Which excitation classes a density-matrix bound needs: nitroacetylene (C₂HNO₂), (6e, 5o)

The model geometry is planar C2v, with these bond lengths in Å: C1–C2 1.20; C2–N 1.39; each N–O 1.21; C1–H 1.05. Angles: C2–C1–H 180°, C1–C2–N 180°, O1–N–C2 117°. H is the Coulomb Hamiltonian of 6 electrons in the 5 natural orbitals of a ¹A₁ CASSCF/def2-SVP solution, with 15 inner orbitals (10 a₁, 5 b₂) kept full. This finite model is defined by its integrals in double precision, and its lower bounds say nothing about the continuum.

Orbitals (C2v labels; main atomic weights):
1 (b₁): π(N–O); N 2p 59%, O 2p 37%
2 (b₁): π(C1–C2); C2 2p 50%, C1 2p 48%
3 (a₂): nonbonding π; O 2p 99%
4 (b₁): π*(N–O); O 2p 56%, N 2p 33%
5 (b₁): π*(C1–C2); C2 2p 46%, C1 2p 44%

The determinant Φ with occupations |22200⟩ lies at −280.0239 hartree. E is H's lowest singlet eigenvalue, in millihartree (mEh) from there, and −E will be called the correlation energy. If operators are sorted by whether each index is filled or empty in Φ, which classes tighten the lower bound?

Energy bounds are rounded outwards (lower ones down, upper ones up). The gaps and percentages that follow come from the printed numbers.

⟨H⟩ is linear in the one- and two-electron density matrices (the moments), so its minimum under conditions that every state obeys is a lower bound, here certified in interval arithmetic. The minimizing moments are called the optimum. With annihilators a, occupations n = a†a and their total N, ⟨B†B⟩ ≥ 0 for any linear combination B of monomials aa (D), a†a† (Q) or a†a (G). For aaa (T1) or a†aa (T2), the three-electron terms cancel in ⟨B†B + BB†⟩ ≥ 0. The moments are spin-invariant, and obey the sum rules ⟨X(N − 6)⟩ = ⟨XS_z⟩ = 0 for X = 1 or a†a.

Full CI (30 ¹A₁ functions) gives a state Ψ with the leading weights |22200⟩ 0.898, |22020⟩ 0.064, |20202⟩ 0.019, |20211⟩ 0.0068, |02220⟩ 0.0043, |22011⟩ 0.0022 and occupations 1.988, 1.941, 1.864, 0.154, 0.054. Ψ proves E ≤ −85.1352 and is numerically exact, so a lower bound's gap to that is its own slack. DQG gives E ≥ −86.350 in 0.07 s, a gap of 1.2148 mEh, or 1.4% of the correlation energy.

Write o for an annihilator on the filled orbitals 1, 2 and 3, and v for one on the empty 4 and 5. The column Φ has ⟨B†B⟩, or ⟨B†B + BB†⟩, in Φ for a monomial B on distinct spin orbitals. Moments are uncertified. Barring one class of monomials from the B of DQG gives:
class | monomials | Φ | E ≥ without it | factor on the gap
oo (D) | C(6,2) = 15 | 1 | −86.854 | ×1.41
ov (D) | 6×4 = 24 | 0 | −86.599 | ×1.20
vv (D) | C(4,2) = 6 | 0 | −86.854 | ×1.41
o†o† (Q) | C(6,2) = 15 | 0 | −104.08 | ×15.6
o†v† (Q) | 6×4 = 24 | 0 | −90.18 | ×4.15
v†v† (Q) | C(4,2) = 6 | 1 | −101.60 | ×13.6
o†o (G) | 6×6 = 36 | 0 | −89.35 | ×3.47
o†v (G) | 6×4 = 24 | 0 | −101.35 | ×13.3
v†o (G) | 4×6 = 24 | 1 | −100.13 | ×12.3
v†v (G) | 4×4 = 16 | 0 | −88.81 | ×3.03

Without vv, the optimum violates D, for example on orbitals 2 [π(C1–C2)] and 5 [π*(C1–C2)]. Take B₁ = a₂↓a₂↑ and B₂ = a₅↓a₅↑.
rounded mean of | Ψ | optimum
B₁†B₁ = n₂↑n₂↓ | 0.9697 | 0.9689
B₂†B₂ = n₅↑n₅↓ | 0.0215 | 0.0197
B₁†B₂ = a†₂↑a†₂↓a₅↓a₅↑ | −0.1431 | −0.1460
In the last column the cross term's size exceeds the Cauchy–Schwarz limit √(0.9689×0.0197) = 0.1382. For B = B₁ + 6B₂, ⟨B†B⟩ = 0.9689 + 36×0.0197 − 12×0.1460 = −0.0739, against 0.0265 in Ψ.

Without o†o†, the optimum violates Q, for example on orbitals 1 [π(N–O)], 3 [nonbonding π] and 4 [π*(N–O)]. Take B₁ = a†₄↑a†₄↓, B₂ = a†₃↑a†₃↓ and B₃ = a†₁↑a†₁↓.
rounded mean of | Ψ | optimum
B₁†B₁ = (1−n₄↑)(1−n₄↓) = 1 − n₄↑ − n₄↓ + n₄↑n₄↓ | 0.918 | 0.875
B₂†B₂ = (1−n₃↑)(1−n₃↓) = 1 − n₃↑ − n₃↓ + n₃↑n₃↓ | 0.068 | 0.066
B₃†B₃ = (1−n₁↑)(1−n₁↓) = 1 − n₁↑ − n₁↓ + n₁↑n₁↓ | 0.005 | 0.011
B₁†B₂ = a₄↓a₄↑a†₃↑a†₃↓ = a†₃↑a†₃↓a₄↓a₄↑ | −0.245 | −0.264
B₁†B₃ = a₄↓a₄↑a†₁↑a†₁↓ = a†₁↑a†₁↓a₄↓a₄↑ | −0.064 | −0.118
B₂†B₃ = a₃↓a₃↑a†₁↑a†₁↓ = a†₁↑a†₁↓a₃↓a₃↑ | 0.018 | −0.029
For B = B₁ + 2B₂ + 2B₃, the last column gives ⟨B†B⟩ = 0.875 + 4×0.066 + 4×0.011 − 4×0.264 − 4×0.118 − 8×0.029 = −0.577, against 0.118 in Ψ.

Without o†v, the optimum violates G, for example on orbitals 1 [π(N–O)], 2 [π(C1–C2)], 4 [π*(N–O)] and 5 [π*(C1–C2)]. Take B₁ = a†₅↑a₂↑, B₂ = a†₂↓a₅↓ and B₃ = a†₁↑a₄↑.
rounded mean of | Ψ | optimum
B₁†B₁ = n₂↑(1−n₅↑) = n₂↑ − n₂↑n₅↑ | 0.969 | 0.966
B₂†B₂ = (1−n₂↓)n₅↓ = n₅↓ − n₂↓n₅↓ | 0.025 | 0.033
B₃†B₃ = (1−n₁↑)n₄↑ = n₄↑ − n₁↑n₄↑ | 0.005 | 0.017
B₁†B₂ = a†₂↑a₅↑a†₂↓a₅↓ = a†₂↑a†₂↓a₅↓a₅↑ | −0.143 | −0.165
B₁†B₃ = a†₂↑a₅↑a†₁↑a₄↑ = a†₁↑a†₂↑a₅↑a₄↑ | 0.015 | 0.122
B₂†B₃ = a†₅↓a₂↓a†₁↑a₄↑ = −a†₁↑a†₅↓a₄↑a₂↓ | −0.003 | 0.000
For B = B₁ + 3B₂ − 3B₃, the last column gives ⟨B†B⟩ = 0.966 + 9×0.033 + 9×0.017 − 6×0.165 − 6×0.122 − 18×0.000 = −0.306, against 0.345 in Ψ.

Now add one three-index class to DQG. An eigenvalue is the least value of a condition's mean square over B with coefficients of norm 1, here at the DQG optimum (– if above −10⁻⁵).
class | monomials | Φ | eigenvalue | E ≥ | gap closed
ooo (T1) | C(6,3) = 20 | 1 | – | −86.350 | 0%
oov (T1) | C(6,2)×4 = 60 | 0 | −0.00081 | −86.271 | 6.5%
ovv (T1) | 6×C(4,2) = 36 | 0 | −0.0017 | −86.264 | 7.1%
vvv (T1) | C(4,3) = 4 | 1 | – | −86.350 | 0%
o†oo (T2) | 6×C(6,2) = 90 | 0 | −0.0014 | −86.331 | 1.6%
o†ov (T2) | 6×6×4 = 144 | 0 | −0.0025 | −86.004 | 28%
o†vv (T2) | 6×C(4,2) = 36 | 1 | – | −86.350 | 0%
v†oo (T2) | 4×C(6,2) = 60 | 1 | – | −86.350 | 0%
v†ov (T2) | 4×6×4 = 96 | 0 | −0.0021 | −86.029 | 26%
v†vv (T2) | 4×C(4,2) = 24 | 0 | – | −86.350 | 0%

Within o†ov, the DQG optimum violates T2, for example on orbitals 1 [π(N–O)], 2 [π(C1–C2)] and 5 [π*(C1–C2)]. Take B₁ = a†₁↓a₅↑a₂↑ and B₂ = a†₂↓a₅↑a₂↑ (braces are anticommutators).
rounded mean of | Ψ | DQG
{B₁†, B₁} = (1−n₁↓)n₂↑n₅↑ + n₁↓(1−n₂↑)(1−n₅↑) = n₁↓ − n₁↓n₂↑ − n₁↓n₅↑ + n₂↑n₅↑ | 0.0050 | 0.0049
{B₂†, B₂} = n₂↑(1−n₂↓)n₅↑ + (1−n₂↑)n₂↓(1−n₅↑) | 0.0002 | −0.0001
{B₁†, B₂} = −[n₂↑n₅↑ − (1−n₂↑)(1−n₅↑)]a†₂↓a₁↓ = (1 − n₂↑ − n₅↑)a†₂↓a₁↓ | −0.0007 | −0.0018
The last column's −0.0001 for B₂ is already impossible, and the cross term makes it worse. For B = B₁ + 2B₂, ⟨B†B + BB†⟩ = 0.0049 − 4×0.0001 − 4×0.0018 = −0.0027, against 0.0030 in Ψ. Alone, this 2×2 block gives E ≥ −86.291, closing 4.9% of the gap.

Two classes in the same B also bring their cross terms. The best six of the 21 pairs within T1 or T2:
pair | their separate shares | E ≥ | gap closed
o†ov with v†ov | 28% and 26% | −85.597 | 62%
o†ov with v†oo | 28% and 0% | −85.693 | 54%
o†oo with v†ov | 1.6% and 26% | −85.819 | 44%
o†oo with o†ov | 1.6% and 28% | −85.870 | 40%
v†ov with v†vv | 26% and 0% | −85.886 | 38%
ooo with ovv | 0% and 7.1% | −85.911 | 36%

Across o†ov and v†ov, the DQG optimum violates T2, for example on orbitals 2 [π(C1–C2)], 4 [π*(N–O)] and 5 [π*(C1–C2)]. Take B₁ = a†₄↓a₄↑a₂↑, B₂ = a†₄↓a₅↑a₂↑ and B₃ = a†₂↓a₅↑a₂↑.
rounded mean of | Ψ | DQG
{B₁†, B₁} = n₂↑n₄↑(1−n₄↓) + (1−n₂↑)(1−n₄↑)n₄↓ = n₄↓ + n₂↑n₄↑ − n₂↑n₄↓ − n₄↑n₄↓ | 0.0052 | 0.0039
{B₂†, B₂} = n₂↑(1−n₄↓)n₅↑ + (1−n₂↑)n₄↓(1−n₅↑) | 0.0013 | 0.0021
{B₃†, B₃} = n₂↑(1−n₂↓)n₅↑ + (1−n₂↑)n₂↓(1−n₅↑) | 0.0002 | −0.0001
{B₁†, B₂} = [n₂↑(1−n₄↓) − (1−n₂↑)n₄↓]a†₄↑a₅↑ = (n₂↑ − n₄↓)a†₄↑a₅↑ | −0.0020 | −0.0031
{B₁†, B₃} = −[n₂↑ + (1−n₂↑)]a†₂↓a†₄↑a₅↑a₄↓ = −a†₂↓a†₄↑a₅↑a₄↓ | 0.0003 | 0.0004
{B₂†, B₃} = −[n₂↑n₅↑ − (1−n₂↑)(1−n₅↑)]a†₂↓a₄↓ = (1 − n₂↑ − n₅↑)a†₂↓a₄↓ | 0.0000 | 0.0005
The last column's −0.0001 for B₃ is already impossible, and the cross terms make it worse. For B = B₁ + B₂ − B₃, ⟨B†B + BB†⟩ = 0.0039 + 0.0021 − 0.0001 − 2×0.0031 − 2×0.0004 − 2×0.0005 = −0.0021, against 0.0021 in Ψ. Alone, this 3×3 block gives E ≥ −86.311, closing 3.2% of the gap.

Across o†ov and v†oo, the DQG optimum violates T2, for example on orbitals 1 [π(N–O)], 2 [π(C1–C2)], 4 [π*(N–O)] and 5 [π*(C1–C2)]. Take B₁ = a†₅↓a₂↑a₁↓ and B₂ = a†₂↓a₄↓a₂↑.
rounded mean of | Ψ | DQG
{B₁†, B₁} = n₁↓n₂↑(1−n₅↓) + (1−n₁↓)(1−n₂↑)n₅↓ = n₅↓ + n₁↓n₂↑ − n₁↓n₅↓ − n₂↑n₅↓ | 0.96371 | 0.96751
{B₂†, B₂} = n₂↑(1−n₂↓)n₄↓ + (1−n₂↑)n₂↓(1−n₄↓) | 0.00081 | 0.00018
{B₁†, B₂} = [n₂↑ + (1−n₂↑)]a†₁↓a†₂↓a₅↓a₄↓ = a†₁↓a†₂↓a₅↓a₄↓ | 0.01493 | 0.02134
In the last column the cross term's size exceeds the Cauchy–Schwarz limit √(0.96751×0.00018) = 0.01320. For B = B₁ − 31B₂, ⟨B†B + BB†⟩ = 0.96751 + 961×0.00018 − 62×0.02134 = −0.18259, against 0.81646 in Ψ. Alone, this 2×2 block gives E ≥ −86.343, closing 0.6% of the gap.

From the best pair, classes are added according to the eigenvalue that they expose at the last optimum.
added | eigenvalue | spin-adapted operators | E ≥ | gap over −E | DQG gap closed | seconds
o†ov, v†ov | −0.0026 | 90 | −85.597 | 0.54% | 62% | 0.2
v†oo | −0.00069 | 114 | −85.341 | 0.24% | 83% | 0.2
v†vv | −0.00058 | 124 | −85.2088 | 0.086% | 94% | 0.3
o†vv | −0.00014 | 139 | −85.1801 | 0.053% | 96% | 0.3
o†oo | −0.00014 | 175 | −85.1372 | 0.0023% | 99.8% | 0.4
ooo, oov, ovv, vvv | not calculated | 225 | −85.1372 | 0.0023% | 99.8% | 0.4

With 40% of the operators, o†ov and v†ov bring 62% of what all of T1 and T2 bring.